Frustrating spins 1/2 on a doubly bridged pair of tetrahedra

All 8 sites have spin s = 1/2. H = Σ J Sᵢ·Sⱼ over 14 bonds:
J = 3 on 3–6, 4–5
J = 1 on 1–4, 2–4, 3–4, 5–6, 6–7, 6–8
J = x on 1–2, 1–3, 2–3, 5–7, 5–8, 7–8
As x rises from 0, bound the first point x* at which the ground state's total spin changes.

Bounds are rounded outwards (lower ones down, upper ones up), and the intercepts and slopes of the states' lines are rounded up. Percentages come from the printed bounds.

Write H = A + xB. For x ≤ 0, Lieb–Mattis applies to the sublattices {1,2,3,5,7,8} and {4,6}, of spins 6×1/2 = 3 and 2×1/2 = 1, so S = 2. Let E be the lowest energy with S = 2, and F that of the other 4 sectors. Certified diagonalization (<0.1 s) gives, at x = 0:
S | multiplets | energy ≥ | slope ⟨B⟩ ≤
0 | 14 | −4.893 | −0.015
1 | 28 | −4.957 | 0.375
2 | 20 | −5.072 | 1.028
3 | 7 | −1.638 | 1.247
4 | 1 | 2.999 | 1.501

Split B into solvable pieces, with S(…) summing spins:
  0.5 S(1,2,3)² ≥ 0.5×(1/2)×(3/2) = 0.375; likewise S(5,7,8)²
Subtract the squares' s(s+1) terms, 3×0.75 = 2.25. So B ≥ 2×0.375 − 2.25 = −1.5. By Weyl, F ≥ −4.957 − 1.5x while E's state at x = 0 gives E ≤ −5.071 + 1.028x, so x* ≥ 0.114/2.528 ≥ 0.0450.

E and F are concave, so they lie above their chords and below their states' lines ⟨A⟩ + x⟨B⟩. The spin holds while one of E's lines is under F's chords, and has changed once one of F's lines is under E's chords. A coarse scan first finds the spin changed at x = 0.5, so start there.
x = 0.5: E ≥ −4.619 with line −4.996 + 0.756x, and F ≥ −5.396 (S = 0) with line −4.645 − 1.499x.
  −5.071 + 1.028x minus F's chord is −0.114 at 0 and 0.839 at 0.5, so x* ≥ 0.5×0.114/0.953 ≥ 0.059.
  −4.645 − 1.499x minus E's chord is 0.427 at 0 and −0.7755 at 0.5, so x* ≤ 0.5×0.427/1.2025 ≤ 0.18.
x = 0.1: E ≥ −4.971 with line −5.068 + 0.985x, and F ≥ −4.923 (S = 1) with line −4.953 + 0.305x.
  [0, 0.1] is safe: at worst, at 0.1, −4.969 < −4.923.
  −5.068 + 0.985x minus F's chord is −0.0465 at 0.1 and 0.8205 at 0.5, so x* ≥ 0.1 + 0.4×0.0465/0.867 ≥ 0.121.
  −4.645 − 1.499x minus E's chord is 0.1761 at 0.1 and −0.7755 at 0.5, so x* ≤ 0.1 + 0.4×0.1761/0.9516 ≤ 0.175.
x = 0.2: E ≥ −4.875 with line −5.061 + 0.938x, and F ≥ −4.946 (S = 0) with line −4.645 − 1.499x.
  −5.068 + 0.985x minus F's chord is −0.0465 at 0.1 and 0.075 at 0.2, so x* ≥ 0.1 + 0.1×0.0465/0.1215 ≥ 0.138.
  −4.645 − 1.499x minus E's chord is 0.1761 at 0.1 and −0.0698 at 0.2, so x* ≤ 0.1 + 0.1×0.1761/0.2459 ≤ 0.172.
x = 0.15: E ≥ −4.922 with line −5.066 + 0.962x, and F ≥ −4.909 (S = 1) with line −4.949 + 0.27x.
  [0.1, 0.15] is safe: at worst, at 0.15, −4.921 < −4.909.
  −5.066 + 0.962x minus F's chord is −0.0127 at 0.15 and 0.0724 at 0.2, so x* ≥ 0.15 + 0.05×0.0127/0.0851 ≥ 0.157.
  −4.949 + 0.27x minus E's chord is 0.0135 at 0.15 and −0.02 at 0.2, so x* ≤ 0.15 + 0.05×0.0135/0.0335 ≤ 0.171.
x = 0.18: E ≥ −4.8932 with line −5.0636 + 0.9472x, and F ≥ −4.9158 (S = 0) with line −4.6457 − 1.4999x.
  −5.066 + 0.962x minus F's chord is −0.0127 at 0.15 and 0.02296 at 0.18, so x* ≥ 0.15 + 0.03×0.0127/0.03566 ≥ 0.1606.
  −4.949 + 0.27x minus E's chord is 0.0135 at 0.15 and −0.0072 at 0.18, so x* ≤ 0.15 + 0.03×0.0135/0.0207 ≤ 0.1696.
x = 0.165: E ≥ −4.9075 with line −5.0649 + 0.9546x, and F ≥ −4.9047 (S = 1) with line −4.9473 + 0.2591x.
  [0.15, 0.165] is safe: at worst, at 0.165, −4.907 < −4.905.
  −5.0649 + 0.9546x minus F's chord is −0.002691 at 0.165 and 0.022728 at 0.18, so x* ≥ 0.165 + 0.015×0.002691/0.025419 ≥ 0.1665.
  −4.9473 + 0.2591x minus E's chord is 0.0029515 at 0.165 and −0.007462 at 0.18, so x* ≤ 0.165 + 0.015×0.0029515/0.0104135 ≤ 0.1693.
x = 0.17: E ≥ −4.9027 with line −5.0644 + 0.9521x, and F ≥ −4.9038 (S = 0) with line −4.8836 − 0.1184x.
  −5.0649 + 0.9546x minus F's chord is −0.002691 at 0.165 and 0.001182 at 0.17, so x* ≥ 0.165 + 0.005×0.002691/0.003873 ≥ 0.1684.
  −4.8836 − 0.1184x minus E's chord is 0.004364 at 0.165 and −0.001028 at 0.17, so x* ≤ 0.165 + 0.005×0.004364/0.005392 ≤ 0.1691.

So 0.1684 ≤ x* ≤ 0.1691. The width is 0.42% of the lower end, and Weyl's bound reached 27% of that end. To first order in x, S = 0 would cross at (−4.893 + 5.072)/(1.028 + 0.015) ≈ 0.172. Classical spins start to cant near 0.333. Further diagonalization finds a ground state with S = 0 at x = 0.17, 0.5, 1, 1.5, 2, 3, 5 and 10.